Casimir inequalities for the spin-(½, ½, 3/2, 3/2) Heisenberg ladder with alternating rungs

Each cell n ∈ ℤ has spins aₙ, bₙ, cₙ and dₙ of lengths ½, ½, 3/2 and 3/2 (ħ = 1), and

H = Σₙ [2 (aₙ·cₙ + bₙ·dₙ + cₙ·aₙ₊₁ + dₙ·bₙ₊₁) + aₙ·bₙ − cₙ·dₙ].

Bound the ground-state energy per cell, e, in exact rationals by adding angular momenta.

Bounds and percentage ranges are rounded outwards (lower ends down, upper ends up), but a fraction's decimal after ≈ is rounded to the nearest. The gap and percentages come from the printed bounds.

Averaged over n, let x = ⟨aₙ·cₙ + bₙ·dₙ + cₙ·aₙ₊₁ + dₙ·bₙ₊₁⟩/4, y = ⟨aₙ·bₙ⟩ and z = ⟨cₙ·dₙ⟩, so that e = 8x + y − z. A block here is two groups of spins, with one coupling inside each and one between them. The pairs in a group of total length A add up to [A(A + 1) − Σs(s + 1)]/2, and groups of lengths A ≥ B have a scalar product in [−B(A + 1), AB]. A block's lowest level, averaged over its images under the lattice's symmetries, is a linear inequality on the means, and a linear program combines these.

Single bonds give x ≥ −5/4, y ≥ −3/4 and z ≤ 9/4, so e ≥ −10 − 3/4 − 9/4 = −13.

Blocks of three spins:
- a₂·(c₁ + c₂) ≥ −½×(3 + 1), so x ≥ −1 (the last optimum had −5/4).
- a₁·(b₁ + c₁) ≥ −½×(2 + 1), so x + y ≥ −3/2 (was −2).
Then e = 7x + (x + y) − z ≥ −7 − 3/2 − 9/4 = −43/4 = −10.75. An optimal point is x = −1, y = −1/2, z = 9/4.

Blocks of four spins:
- a₂·(c₁ + b₂ + c₂) ≥ −½×(7/2 + 1), so 2x + y ≥ −9/4 (was −5/2).
Then e = 6x + (2x + y) − z ≥ −6 − 9/4 − 9/4 = −21/2 = −10.5. An optimal point is x = −1, y = −1/4, z = 9/4. Such blocks of five or six gain nothing in x, y and z alone.

Bring in the uncoupled p = ⟨aₙ·dₙ + bₙ·cₙ + cₙ·bₙ₊₁ + dₙ·aₙ₊₁⟩/4, which must cancel in the end:
- With a₂ + b₂ of length 0 or 1, (a₂ + b₂)·(c₁ + d₁ + c₂ + d₂) + 7 a₂·b₂ is at least 0 − 21/4 = −21/4 or −7 + 7/4 = −21/4, so 4x + 7y + 4p ≥ −21/4.
- With b₁ + d₁ of length 1 or 2, −4 c₁·(b₁ + d₁) + 3 b₁·d₁ is at least −6 − 15/4 = −39/4 or −12 + 9/4 = −39/4, so 3x − 4z − 4p ≥ −39/4.
Then e = 7x + (1/7)(4x + 7y + 4p) + (1/7)(3x − 4z − 4p) − (3/7)z ≥ −7 − 3/4 − 39/28 − 27/28 = −283/28 ≈ −10.1071. An optimal point is x = −1, y = 1/7, z = 9/4, p = −9/16.

Bring in the uncoupled q = ⟨cₙ·dₙ₊₁ + dₙ·cₙ₊₁⟩/2 and r = ⟨cₙ·cₙ₊₁ + dₙ·dₙ₊₁⟩/2, which must cancel in the end:
- With c₁ + b₂ + c₂ of length ½, 3/2, 5/2 or 7/2, 7 a₂·(c₁ + b₂ + c₂) + c₁·b₂ + c₁·c₂ + b₂·c₂ is at least −21/4 − 15/4 = −9, −35/4 − 9/4 = −11, −49/4 + 1/4 = −12 or −63/4 + 15/4 = −12, so 14x + 7y + 2p + r ≥ −12.
- With c₁ + a₂ + c₂ of length ½, 3/2, 5/2 or 7/2, −5 d₁·(c₁ + a₂ + c₂) + 3 (c₁·a₂ + c₁·c₂ + a₂·c₂) is at least −15/4 − 45/4 = −15, −45/4 − 27/4 = −18, −75/4 + 3/4 = −18 or −105/4 + 45/4 = −15, so 6x − 5z − 5p − 5q + 3r ≥ −18.
- With c₁ + c₂ of length 0, 1, 2 or 3, 6 a₂·(c₁ + c₂) + c₁·c₂ is at least 0 − 15/4 = −15/4, −6 − 11/4 = −35/4, −9 − 3/4 = −39/4 or −12 + 9/4 = −39/4, so 12x + r ≥ −39/4.
- Of the 16 choices of length for c₁ + d₂ and d₁ + c₂, −2 (c₁ + d₂)·(d₁ + c₂) + c₁·d₂ + 2 d₁·c₂ is least at (0, 0), (3, 2) and (3, 3), the first giving 0 − 15/4 − 15/2 = −45/4, so −4z + 3q − 4r ≥ −45/4.
Then e = (23/7)x + (1/14)(4x + 7y + 4p) + (1/14)(14x + 7y + 2p + r) + (3/35)(6x − 5z − 5p − 5q + 3r) + (17/70)(12x + r) + (1/7)(−4z + 3q − 4r) ≥ −23/7 − 3/8 − 6/7 − 54/35 − 663/280 − 45/28 = −281/28 ≈ −10.0357. An optimal point is x = −1, y = 3/28, z = 15/7, p = −1/2, q = 59/28, r = 9/4.

All two-group blocks of up to six among seven consecutive spins (ordered a₁, b₁, c₁, d₁, a₂, …), with 10 unknowns, give e ≥ −10.0307 from 9 inequalities, a separate certificate that is not printed. The uncoupled p, q and r were picked with hindsight, by trying subsets of the means in this program's certificate.

From above, take products of blocks in which two groups at full length are coupled to their least total spin. The projection theorem gives the moments, and a bond between blocks has their product. Periods of 1 and 2 cells were searched.
- Single spins, repeated every cell: point a₁, b₁ up and c₁, d₁ down. Then x = −3/4, y = 1/4 and z = 9/4, so e ≤ −8.
- Pairs: nothing lower was found.
- Up to five spins, repeated every two cells: couple c₁ + c₂ (spin 3) with a₂ to total spin 5/2, pointing down, so that, for example, ⟨c₁·a₂⟩ = −1, ⟨cᶻ₁⟩ = −10/7 and ⟨aᶻ₂⟩ = 5/14; likewise d₂ + d₃ with b₃, pointing down; point a₁, b₂ up. Then x = (−4×5/7 − 4×1)/8 = −6/7, y = 5/28 and z = 100/49, so e ≤ −1709/196 ≈ −8.7194.

Numerically, locally translation-invariant density matrices on 8 spins certify e ≥ −9.760 (2 s for the best cluster tried), and a matrix-product state of bond dimension 32 certifies e ≤ −9.656 (1 s). The gap between the rational bounds −10.0307 (from all two-group blocks) and −1709/196 is 1.31, about 14% of |e| ≈ 9.656. By the numerical bounds, the rational lower bound's own error is 20 to 29% of that gap.

The matrix-product state has x = −0.977, y = 0.175, z = 2.015, p = −0.601, q = 1.980 and r = 2.109 (uncertified). Its excess over −281/28, which includes its own error, is the sum of each inequality's slack times its multiplier:

inequality | slack | multiplier | product
x ≥ −1 | 0.023 | 23/7 | 0.076
4x + 7y + 4p ≥ −21/4 | 0.163 | 1/14 | 0.012
14x + 7y + 2p + r ≥ −12 | 0.454 | 1/14 | 0.032
6x − 5z − 5p − 5q + 3r ≥ −18 | 1.495 | 3/35 | 0.128
12x + r ≥ −39/4 | 0.135 | 17/70 | 0.033
−4z + 3q − 4r ≥ −45/4 | 0.694 | 1/7 | 0.099

These products, from the rounded means, add up to 0.380.